A particle in a nonomino

· A · ·
B C D E
F G H I

A to I are unit squares. Bound the lowest eigenvalue λ of the continuum −∇² in the lettered region, with ψ = 0 on its walls. How is the kinetic energy shared between the directions?

Bounds, including the ranges in percent, are rounded outwards (lower ones down, upper ones up). Gaps and those ranges come from the printed bounds.

Enlarging the region lowers λ, so the enclosing 4×3 box gives λ ≥ π²(1/16 + 1/9) ≥ 1.713. Rounding it into a disc of the same area 9 also lowers it (Faber–Krahn), so λ ≥ 2.4048²π/9 ≥ 2.018. Along a wall-to-wall chord of length ℓ, the kinetic energy is at least π²/ℓ² per unit probability. Summed over the axis-parallel chords through a point, 1/ℓ² is 1/16 + 1/9 = 25/144 in C and G; 1/16 + 1/4 = 5/16 in B, D, E, F, H and I; 1/9 + 1 = 10/9 in A. So λ ≥ 25π²/144 ≥ 1.713.

The inscribed 4×2 rectangle BCDEFGHI gives λ ≤ 5π²/16 ≤ 3.085. A better trial state mixes the normalized ground states of two rectangles, each extended by zero: u₁ on BCDEFGHI (4×2, level 3.085) and u₂ on ACG (1×3, level 10.97). Where they overlap, (∫uᵢuⱼ, ∫∇uᵢ·∇uⱼ) is (0.469, 0.805) for u₁u₂. These are rounded to the safe side, and ψ = 10u₁ + u₂ has ∫ψ² ≥ 110.38 and ∫|∇ψ|² ≤ 335.57, so λ ≤ 3.041.

Hersch's method gives each shared edge its own number p, and adds p∫ψ² over that edge to the energy on one side and −p∫ψ² on the other, which changes nothing in total. Each square then separates into intervals with these Robin coefficients at their ends (∞ at walls), and λ is at least the lowest square's level. The table gives each interval's two coefficients and its ground state, with rounded constants and coordinates measured within the square, and adds up the exact levels, each rounded down.

square | x ends: ground state | y ends: ground state | level ≥
A | (∞, ∞): sin(πx) | (−2.68, ∞): sinh(2.65(1−y)) | 9.869 − 7.042 = 2.827
B | (∞, −1.04): sinh(0.348x) | (0.24, ∞): sin(1.71(1−y)) | −0.121 + 2.924 = 2.803
C | (1.04, 0.41): cos(1.11x − 0.75) | (0.15, 2.68): sin(1.25(1−y) + 0.44) | 1.227 + 1.569 = 2.796
D | (−0.41, 0.87): sin(0.299(1−x) + 0.33) | (0.13, ∞): sin(1.65(1−y)) | 0.089 + 2.720 = 2.809
E | (−0.87, ∞): sin(0.616(1−x)) | (−0.02, ∞): sin(1.56(1−y)) | 0.380 + 2.427 = 2.807
F | (∞, −0.7): sin(0.921x) | (∞, −0.24): sin(1.40y) | 0.847 + 1.963 = 2.810
G | (0.7, 0.07): cos(0.804x − 0.72) | (∞, −0.15): sin(1.47y) | 0.645 + 2.158 = 2.803
H | (−0.07, 0.9): cos(0.772x + 0.090) | (∞, −0.13): sin(1.48y) | 0.595 + 2.200 = 2.795
I | (−0.9, ∞): sin(0.542(1−x)) | (∞, 0.02): sin(1.58y) | 0.294 + 2.507 = 2.801

Hence λ ≥ 2.795, set by H. Subdividing tightens this. Each row below uses the optimal p on its grid for the lower bound, and Rayleigh–Ritz with piecewise biquadratic functions for the upper one. Graded parts grow as 1:3:5:… from both ends.

parts per side | numbers p | functions | lower | upper | gap/upper | time
1 | 11 | 23 | 2.802 | 2.929 | 4.3% | 6 ms
2 equal | 58 | 117 | 2.827 | 2.904 | 2.7% | 20 ms
4 equal | 260 | 521 | 2.859 | 2.897 | 1.3% | 30 ms
8 equal | 1096 | 2193 | 2.877 | 2.894 | 0.59% | 0.1 s
8 graded | 1096 | 2193 | 2.8848 | 2.8925 | 0.27% | 0.1 s
16 graded | 4496 | 8993 | 2.8899 | 2.8922 | 0.080% | 0.7 s

The certificate's 2.795 closes 89% of the gap between Faber–Krahn's 2.018 and the upper bound 2.8922.

Let T be the ground state's kinetic energy along the x axis. Multiplying that term by t is the same as dividing lengths along the axis by √t, and the new level is at most 2.8922 + (t − 1)T.

t | lower | upper | hence
0.25 | 2.1101 | 2.1157 | T ≤ 1.05
0.64 | 2.6007 | 2.6052 | T ≤ 0.810
0.81 | 2.7434 | 2.7475 | T ≤ 0.784
1.21 | 3.0393 | 3.0429 | T ≥ 0.700
1.44 | 3.1981 | 3.2015 | T ≥ 0.695
4 | 4.8439 | 4.8465 | T ≥ 0.650

With 2.8899 ≤ λ ≤ 2.8922, T is 24% to 28% of λ along x (the best trial state has 25.5%).